Casimir bounds for Cr₆Ni₃ as a triangle of triangles

Sites 1, 3, 4, 6, 7, 9 are Cr³⁺ (s = 3/2); sites 2, 5, 8 are Ni²⁺ (s = 1). H = Σ J Sᵢ·Sⱼ over 12 bonds (model values, cm⁻¹):
J = 16 on 1–2, 1–3, 2–3, 4–5, 4–6, 5–6, 7–8, 7–9, 8–9
J = 4 on 1–9, 3–4, 6–7
Bound E₀, the lowest of its 110,592 energies, by splitting H into solvable pieces.

Bounds are rounded outwards (lower ones down, upper ones up). Gaps, the slack and its shares come from the printed numbers.

If H is a sum of pieces, E₀ is at least the sum of their lowest eigenvalues. S(A) sums the spins on the sites A, so S(A)² = Σ s(s+1) + 2Σ Sᵢ·Sⱼ. Two such spins of sizes a and b, coupled to c (written a ⊗ b → c), have S(A)·S(B) = [c(c+1) − a(a+1) − b(b+1)]/2. Images are under the 6 symmetries generated by (1 3)(4 9)(5 8)(6 7) and (1 4 7)(2 5 8)(3 6 9).

Minimizing each bond, E₀ ≥ −6×16×1×(3/2 + 1) − 3×16×(3/2)×(3/2 + 1) − 3×4×(3/2)×(3/2 + 1) = −465. That would need S₁·S(2,3,9) = −2.5 − 2×3.75 = −10, below its minimum −7.5.

A star is a site with some of its neighbours. A linear program shares the couplings among stars:
  2 S₁·S(2,3,9) ≥ −2×(3/2)×(4 + 1) = −15; likewise S₃·S(1,2,4), S₄·S(3,5,6), S₆·S(4,5,7), S₇·S(6,8,9) and S₉·S(1,7,8)
  6 S₁·S(2,3) ≥ −6×(3/2)×(5/2 + 1) = −31.5; likewise S₃·S(1,2), S₄·S(5,6), S₆·S(4,5), S₇·S(8,9) and S₉·S(7,8)
  8 S₂·S(1,3) ≥ −8×1×(3 + 1) = −32; likewise S₅·S(4,6) and S₈·S(7,9)
Pairs in several pieces get their full J: 8 + 6 + 2 = 16 on 1–2; 2×6 + 2×2 = 16 on 1–3; 2×2 = 4 on 1–9 (and pairs equivalent by symmetry). So E₀ ≥ −6×15 − 6×31.5 − 3×32 = −375. No weights do better: ⟨Sᵢ·Sⱼ⟩ = −2 on 1–2, 2–3, 4–5, 5–6, 7–8, 8–9; −3.25 on 1–3, 4–6, 7–9; −2.25 on 1–9, 3–4, 6–7 obeys all such inequalities at this energy. But it makes S(1,2,3)² = 9.5 + 2×(−2×2 − 3.25) = −5, below its minimum 0.

Adding triangles:
  8 S(1,2,3)² ≥ 0; likewise S(4,5,6)² and S(7,8,9)²
  4 S₁·S₉ ≥ −4×(3/2)×(3/2 + 1) = −15; likewise S₃·S₄ and S₆·S₇
Subtract the squares' s(s+1) terms, 48×3.75 + 24×2 = 228. So E₀ ≥ −3×15 − 228 = −273.

S(A)², S(B)² and S(A)·S(B) commute, so mixed pieces are solvable too, bonded or not:
  2 S₁·S(2,3,9) + 0.5 S(2,3,9)² is least at 3/2 ⊗ 3 → 3/2: 2×(−6) + 0.5×12 = −6 [6 images]
  −S₁·S(7,8) + 0.5 S(7,8)² is least at 3/2 ⊗ 3/2 → 3: −2.25 + 0.5×3.75 = −0.375 [6 images]
  6 S(1,2,3)² ≥ 0; likewise S(4,5,6)² and S(7,8,9)²
Pairs in several pieces get their full J: 12 + 2 + 2×1 = 16 on 1–2; 12 + 2×2 = 16 on 1–3; 1 − 1 = 0 on 1–4, 1–8; 2×2 = 4 on 1–9 (and pairs equivalent by symmetry). Subtract the squares' s(s+1) terms, 45×3.75 + 24×2 = 216.75. So E₀ ≥ −6×6 − 6×0.375 − 216.75 = −255.

Any state's mean energy bounds E₀ from above. A collinear state with 3, 6, 9 down frustrates 1–2, 4–5, 7–8 and gives −3×36 − 3×24 − 3×9 + 3×24 = −135. In a coupled state Sᵢ acts as gᵢS(A) (projection theorem), with g = 1 at first. Joining A to B adds the energy K times the product S(A)·S(B), where K = Σ J gᵢgⱼ over the bonds between them:
  S₄ with S₆, 3/2 ⊗ 3/2 → 1: product (2 − 3.75 − 3.75)/2 = −2.75, K = 16, energy −44; g scales by 1/2 and 1/2.
  S₈ with S₉, 1 ⊗ 3/2 → 3/2: product (3.75 − 2 − 3.75)/2 = −1, K = 16, energy −16; g scales by (2 − 1)/3.75 = 4/15 and 11/15.
  S₇ with S(8,9), 3/2 ⊗ 3/2 → 0: product (0 − 3.75 − 3.75)/2 = −3.75, K = 16×(4/15) + 16×(11/15) = 16, energy −60.
  S₁ with S₂, 3/2 ⊗ 1 → 3/2: product (3.75 − 3.75 − 2)/2 = −1, K = 16, energy −16; g scales by (3.75 − 1)/3.75 = 11/15 and 4/15.
  S(4,6) with S₅, 1 ⊗ 1 → 0: product (0 − 2 − 2)/2 = −2, K = 2×16×(1/2) = 16, energy −32.
  S(1,2) with S₃, 3/2 ⊗ 3/2 → 0: product (0 − 3.75 − 3.75)/2 = −3.75, K = 16×(11/15) + 16×(4/15) = 16, energy −60.
So E₀ ≤ −44 − 2×16 − 2×60 − 32 = −228, with S = 0.

method | certified E₀ | relative gap to −236.02
12 bonds | ≥ −465.00 | 97.0%
+ 27 stars | ≥ −375.00 | 59%
+ 3 triangles | ≥ −273.00 | 16%
15 pieces as above | ≥ −255.00 | 8.0%
SDP, ⟨O†O⟩ ≥ 0 for O linear in the spins (8 moments, <0.1 s) | ≥ −273.01 | 16%
SDP, O quadratic (132 moments, <0.1 s) | ≥ −239.28 | 1.4%
collinear | ≤ −135.00 | 43%
coupled | ≤ −228.00 | 3.4%
matrix-product state (34 multiplets kept, S = 0, 0.3 s) | ≤ −236.02 | 0

Uncertified ⟨Sᵢ·Sⱼ⟩, averaged over images, in the matrix-product state (coupled state in brackets): −0.99 (−1.00) on 1–2, −2.59 (−2.75) on 1–3, −1.36 (0.00) on 1–9. The last split's slack, −236.02 + 255 = 18.98, divides among its pieces by how far their means in that state (from unrounded correlations) exceed their minima:
piece | mean | minimum | share with images
2 S₁·S(2,3,9) + 0.5 S(2,3,9)² | −4.92 | −6 | 34%
−S₁·S(7,8) + 0.5 S(7,8)² | 0.67 | −0.375 | 33%
6 S(1,2,3)² | 2.08 | 0 | 33%